Is there a gap in a four-state chain with the moves 00 ↔ 12 and 11 ↔ 30?

Each site of an infinite chain has the states |0⟩, |1⟩, |2⟩, |3⟩, and H = Σhᵢ, where hᵢ acts on 2 consecutive sites as P₁ + P₂, with orthogonal projectors on
P₁: 3|00⟩ − 2|12⟩
P₂: 2|11⟩ − |30⟩
Bound Δ, the infimum of the positive spectrum over all finite defects and domain walls between zero-energy states.

All bounds are rounded outwards (lower ones down, upper ones up). The percentage width comes from the printed bounds.

The moves conserve the count N(1) − N(2) + 2N(3). Up to period 3, the repeating patterns on which no term acts are 2, 3, 01, 02, 13, 23, 021, 022, 031, 032, 132, 133, 223 and 233.

Upper bounds. H maps a finite defect in such patterns only to other shapes and positions of it, and any positive level among these is at least Δ. A search of thousands of defects for low levels gave these examples:
- …333 01 333…, …333 111 333… and …333 130 333… form a closed class, which stays in place. On it 5H = [[1,−2,0], [−2,8,−2], [0,−2,1]]. Here there is 1 zero mode, and the next level is 1/5.
- …333 0101…, …333 11 1010…, …333 130 0101… and …333 1312 1010… form a closed class, which stays in place. On it 65H = [[13,−26,0,0], [−26,104,−26,0], [0,−26,58,−30], [0,0,−30,20]]. Here there is 1 zero mode, and the next level is (65 − √3289)/65 ≤ 0.1177.
- …333 0101 222… belongs to a closed class of 13 shapes, which stays in place. Here there is 1 zero mode, and the next level is at most 0.05747.

On 3 sites, h₁+h₂ splits the strings on which it acts into connected classes:
000 012 120: [[18,−6,−6], [−6,4,0], [−6,0,4]]/13, eigenvalues 0, 4/13, 22/13
001 121 (and 7 more with this spectrum): [[9,−6], [−6,4]]/13, eigenvalues 0, 1
100 112 302: [[45,−30,0], [−30,72,−26], [0,−26,13]]/65, characteristic polynomial x(65x² − 130x + 49), eigenvalues 0, (65 − 4√65)/65, (65 + 4√65)/65
110 300 312: [[52,−26,0], [−26,58,−30], [0,−30,20]]/65, characteristic polynomial x(65x² − 130x + 56), eigenvalues 0, (65 − 3√65)/65, (65 + 3√65)/65
111 130 301: [[8,−2,−2], [−2,1,0], [−2,0,1]]/5, eigenvalues 0, 1/5, 9/5

Lower bounds. Let εₘ be the least nonzero level of m consecutive terms with open ends. Terms more than 1 apart commute, so their products are ≥ 0, and ‖h‖ ≤ 1. Squaring the block and adding its translates, as Knabe did, then gives Δ ≥ (mεₘ − 1)/(m − 1), which no length below makes positive. More flexibly, a semidefinite program makes Σᵢⱼhᵢhⱼ/(m − |i − j|) − γΣhᵢ/m + Y⊗1 − 1⊗Y ≥ 0 on the block, where Y acts on the excited states of m − 1 terms, within each class of strings that they connect. Over all translates Y cancels and only distant products are missing, so H² ≥ γH and Δ ≥ γ.
m | largest matrix | εₘ ≥ | in the class of | unknowns in Y | γ | seconds
2 | 3 | 1/5 | 111 | 2 | fails (≈ −0.60) | 0.02
3 | 6 | 0.1176 | 1110 | 20 | fails (≈ −0.057) | 0.04
4 | 9 | 0.0795 | 11100 | 143 | 0.0341 | 1
5 | 15 | 0.0574 | 111000 | 898 | 0.0491 | 6

What mattered at m = 5. Each version of that inequality is limited by a worst block state (uncertified), whose products at distance 0, 1, … add up to about the best γ, in units of its energy. With Y = 0 it has 15, 33, 23, 21, 8% of its energy on successive terms, whereas Y forces equal shares.
version | % of its energy in the leading parts of h | products by distance | γ
Y = 0 | P₂: 61, P₁: 39 | 1.000, −1.248, 0.093, 0.007, ≈0 | none
no products beyond distance 1 | P₂: 100 | 1.000, −1.190 | none
full | P₂: 74, P₁: 26 | 1.0000, −1.0508, 0.0960, 0.0037, 0.0002 | 0.0491

So 0.0491 ≤ Δ ≤ 0.05747, a width of 15% of the upper bound.